Density-matrix bounds for formic anhydride (C₂H₂O₃) as it twists about C1–O2, (6e, 6o)

The model geometry is planar C2v, with these bond lengths in Å: C1–O1, C2–O3 1.18; C1–O2, C2–O2 1.36; C1–H1, C2–H2 1.10. Angles: C2–O2–C1 123°, O1–C1–O2 128°, H1–C1–O2 107°. Dihedral: C2–O2–C1–O1 0°. From there the two halves turn rigidly about C1–O2, until the dihedral O1–C1–O2–C2 is θ = 0°, 30°, 60°, 90°, 120°, 150° and 180°. At each point H is the Coulomb Hamiltonian of 6 electrons in the 6 natural orbitals of a singlet CASSCF/6-31G solution, with 16 inner orbitals kept full. This finite model is defined by its integrals in double precision, and its lower bounds say nothing about the continuum.

Orbitals at 0° (main atomic weights):
1: σ(C1–O2); O2 2p 61%, C1 2p 23%
2: π(C1–O1, C2–O3); O1 2p 30%, O3 2p 29%, C1 2p 21%
3: π(C1–O1, C2–O3); O3 2p 35%, O1 2p 34%, C2 2p 14%
4: π*(C1–O1, C2–O3); C1 2p 30%, C2 2p 29%, O1 2p 20%
5: π*(C–O); C2 2p 29%, C1 2p 28%, O3 2p 15%
6: σ*(C1–O2); C1 2p 34%, O2 2p 24%, C1 2s 22%

E(θ) is H's lowest singlet eigenvalue, in millihartree (mEh) from −301.314 hartree. The correlation energy will mean its depth below the restricted Hartree–Fock solution of H that is reached from Φ, the closed-shell determinant of these orbitals with most weight in that state. How do the lower bounds hold up along this path, and do MP2 or coupled cluster fall below them?

Energy bounds are rounded outwards (lower ones down, upper ones up), and MP2, CCSD and CCSD(T) energies towards E. The bounds' gaps, and the percentages that follow, come from the printed numbers.

⟨H⟩ is linear in the one- and two-electron density matrices (the moments), so its minimum under conditions that every state obeys is a lower bound, here certified in interval arithmetic. The minimizing moments are called the optimum. With annihilators a, occupations n = a†a and their total N, ⟨B†B⟩ ≥ 0 for any linear combination B of monomials aa (D), a†a† (Q) or a†a (G). For aaa (T1) or a†aa (T2), the three-electron terms cancel in ⟨B†B + BB†⟩ ≥ 0. The moments are spin-invariant, and obey the sum rules ⟨X(N − 6)⟩ = ⟨XS_z⟩ = 0 for X = 1 or a†a.

Full CI gives the trial state Ψ, which is numerically exact, so the gaps below are the lower bounds' own slack.
θ | natural occupations | weight of Φ | correlation energy | E ≤
0° | 1.98 1.93 1.92 0.08 0.07 0.02 | 0.92 | 91.7 | −92.348
30° | 1.98 1.93 1.92 0.08 0.07 0.02 | 0.92 | 92.1 | −91.921
60° | 1.98 1.93 1.92 0.08 0.07 0.02 | 0.92 | 92.8 | −89.595
90° | 1.98 1.93 1.92 0.08 0.07 0.02 | 0.92 | 93.0 | −87.324
120° | 1.98 1.93 1.92 0.08 0.07 0.02 | 0.92 | 92.3 | −87.659
150° | 1.98 1.93 1.92 0.08 0.07 0.02 | 0.92 | 91.1 | −89.391
180° | 1.98 1.93 1.92 0.08 0.07 0.02 | 0.92 | 90.5 | −90.249

Lower bounds, with each gap as a share of the correlation energy:
θ | DQ | DQG | DQG+T1 | DQG+T1+T2
0° | −180.1 (96%) | −94.335 (2.2%) | −92.622 (0.30%) | −92.363 (0.016%)
30° | −177.9 (93%) | −93.835 (2.1%) | −92.165 (0.26%) | −91.933 (0.013%)
60° | −170.9 (88%) | −91.369 (1.9%) | −89.779 (0.20%) | −89.605 (0.011%)
90° | −164.4 (83%) | −89.022 (1.8%) | −87.469 (0.16%) | −87.332 (0.0086%)
120° | −161.3 (80%) | −89.381 (1.9%) | −87.812 (0.17%) | −87.668 (0.0098%)
150° | −160.5 (78%) | −91.157 (1.9%) | −89.583 (0.21%) | −89.402 (0.012%)
180° | −160.6 (78%) | −92.010 (1.9%) | −90.467 (0.24%) | −90.261 (0.013%)
mean seconds | 0.04 | 0.09 | 0.2 | 1.1

Next is the DQG optimum, uncertified. An eigenvalue is the least value of a condition's mean square over B with coefficients of norm 1 (– if above −10⁻⁵).
θ | DQG gap | largest difference from Ψ's occupations | T1 eigenvalue | T2 eigenvalue | gap closed by T1
0° | 1.987 | 0.0015 | −0.0081 | −0.014 | 86%
30° | 1.914 | 0.0014 | −0.0080 | −0.015 | 87%
60° | 1.774 | 0.0013 | −0.0078 | −0.016 | 90%
90° | 1.698 | 0.0012 | −0.0081 | −0.018 | 91%
120° | 1.722 | 0.0013 | −0.0077 | −0.016 | 91%
150° | 1.766 | 0.0014 | −0.0076 | −0.014 | 89%
180° | 1.761 | 0.0014 | −0.0076 | −0.014 | 88%

At 0°, where the DQG gap is largest in mEh, Ψ has the leading weights |222000⟩ 0.918, |211110⟩ 0.035, |220200⟩ 0.012 (digits are occupations of that point's natural orbitals, in order). The DQG optimum violates T2, for example on orbitals 1 [σ(C1–O2)] and 2, 3 [π(C1–O1, C2–O3)]. For B = a†₁↓a₃↑a₂↑ (braces are anticommutators), {B†, B} = (1−n₁↓)n₂↑n₃↑ + n₁↓(1−n₂↑)(1−n₃↑) = n₁↓ − n₁↓n₂↑ − n₁↓n₃↑ + n₂↑n₃↑ has the mean 0.0095 in Ψ, but −0.0019 in that optimum. Alone, this inequality gives E ≥ −94.323, closing 0.6% of the gap.

That optimum also violates T1, for example on orbitals 2 [π(C1–O1, C2–O3)], 4 [π*(C1–O1, C2–O3)], 5 [π*(C–O)] and 6 [σ*(C1–O2)]. Take B₁ = a₆↑a₅↓a₅↑, B₂ = a₆↑a₄↓a₄↑ and B₃ = a₆↑a₂↓a₂↑.
rounded mean of | Ψ | DQG
{B₁†, B₁} = n₅↑n₅↓n₆↑ + (1−n₅↑)(1−n₅↓)(1−n₆↑) = 1 − n₅↑ − n₅↓ − n₆↑ + n₅↑n₅↓ + n₅↑n₆↑ + n₅↓n₆↑ | 0.9405 | 0.9508
{B₂†, B₂} = n₄↑n₄↓n₆↑ + (1−n₄↑)(1−n₄↓)(1−n₆↑) | 0.9320 | 0.9406
{B₃†, B₃} = n₂↑n₂↓n₆↑ + (1−n₂↑)(1−n₂↓)(1−n₆↑) | 0.0270 | 0.0162
{B₁†, B₂} = [n₆↑ + (1−n₆↑)]a†₅↑a†₅↓a₄↓a₄↑ = a†₅↑a†₅↓a₄↓a₄↑ | 0.0178 | 0.0186
{B₁†, B₃} = [n₆↑ + (1−n₆↑)]a†₅↑a†₅↓a₂↓a₂↑ = a†₅↑a†₅↓a₂↓a₂↑ | −0.0809 | −0.0829
{B₂†, B₃} = [n₆↑ + (1−n₆↑)]a†₄↑a†₄↓a₂↓a₂↑ = a†₄↑a†₄↓a₂↓a₂↑ | −0.1044 | −0.1062
For B = B₁ + B₂ + 9B₃, the last column gives ⟨B†B + BB†⟩ = 0.9508 + 0.9406 + 81×0.0162 + 2×0.0186 − 18×0.0829 − 18×0.1062 = −0.1630, against 0.7597 in Ψ. Alone, this 3×3 block gives E ≥ −94.327, closing 0.4% of the gap.

At 90°, Ψ has the leading weights |222000⟩ 0.916, |220200⟩ 0.039, |202020⟩ 0.033. The DQG optimum violates T1, for example on orbitals 1 [σ(C1–O2)], 2 [π(C2–O3)] and 5 [π*(C2–O3)]. Take B₁ = a₂↓a₂↑a₁↑ and B₂ = a₅↓a₅↑a₁↑.
rounded mean of | Ψ | DQG
{B₁†, B₁} = n₁↑n₂↑n₂↓ + (1−n₁↑)(1−n₂↑)(1−n₂↓) = 1 − n₁↑ − n₂↑ − n₂↓ + n₁↑n₂↑ + n₁↑n₂↓ + n₂↑n₂↓ | 0.956 | 0.971
{B₂†, B₂} = n₁↑n₅↑n₅↓ + (1−n₁↑)(1−n₅↑)(1−n₅↓) | 0.044 | 0.028
{B₁†, B₂} = [n₁↑ + (1−n₁↑)]a†₂↑a†₂↓a₅↓a₅↑ = a†₂↑a†₂↓a₅↓a₅↑ | −0.184 | −0.185
In the last column the cross term's size exceeds the Cauchy–Schwarz limit √(0.971×0.028) = 0.165. For B = B₁ + 5B₂, ⟨B†B + BB†⟩ = 0.971 + 25×0.028 − 10×0.185 = −0.179, against 0.216 in Ψ. Alone, this 2×2 block, the better of two tried, gives E ≥ −88.980, closing 2.5% of the gap.

At 180°, Ψ has the leading weights |222000⟩ 0.919, |220200⟩ 0.017, |211110⟩ 0.016. The DQG optimum violates T2, for example on orbitals 1 [σ(C1–O2)], 3 [π(C1–O1)] and 6 [σ*(C1–O2)]. For B = a†₃↓a₆↑a₁↓, {B†, B} = n₁↓(1−n₃↓)n₆↑ + (1−n₁↓)n₃↓(1−n₆↑) = n₃↓ − n₁↓n₃↓ + n₁↓n₆↑ − n₃↓n₆↑ has the mean 0.0003 in Ψ, but −0.0013 in that optimum. Alone, this inequality, the better of two tried, gives E ≥ −91.990, closing 1.1% of the gap.

MP2, CCSD (iterated from the CISD amplitudes) and CCSD(T) are floating-point values for the same H, on the restricted Hartree–Fock solution that Φ relaxes to. A ? means that the printed bounds do not decide. Unmarked values lie above E.
θ | HOMO–LUMO gap (hartree) | MP2 | CCSD | CCSD(T)
0° | 0.74 | −56.3 | −92.277 | −92.348 ?
30° | 0.75 | −55.6 | −91.859 | −91.923 ?
60° | 0.76 | −52.9 | −89.553 | −89.602 ?
90° | 0.78 | −50.5 | −87.289 | −87.330 ?
120° | 0.77 | −51.1 | −87.610 | −87.659 ?
150° | 0.75 | −53.5 | −89.317 | −89.381
180° | 0.74 | −54.7 | −90.164 | −90.236
None of the values shown falls below a lower bound.

One point's lower bound and another's upper bound enclose E(90°) − E(0°), which the trial energies put at 5.024.
conditions | at least | at most | width over that
DQG | −89.022 − (−92.348) = 3.326 | −87.324 − (−94.335) = 7.011 | 73%
DQG+T1 | −87.469 − (−92.348) = 4.879 | −87.324 − (−92.622) = 5.298 | 8.3%
DQG+T1+T2 | −87.332 − (−92.348) = 5.016 | −87.324 − (−92.363) = 5.039 | 0.46%
DQG+T1 proves that 0° is the lowest of these points in this orbital space, whereas DQG cannot rule out 30°.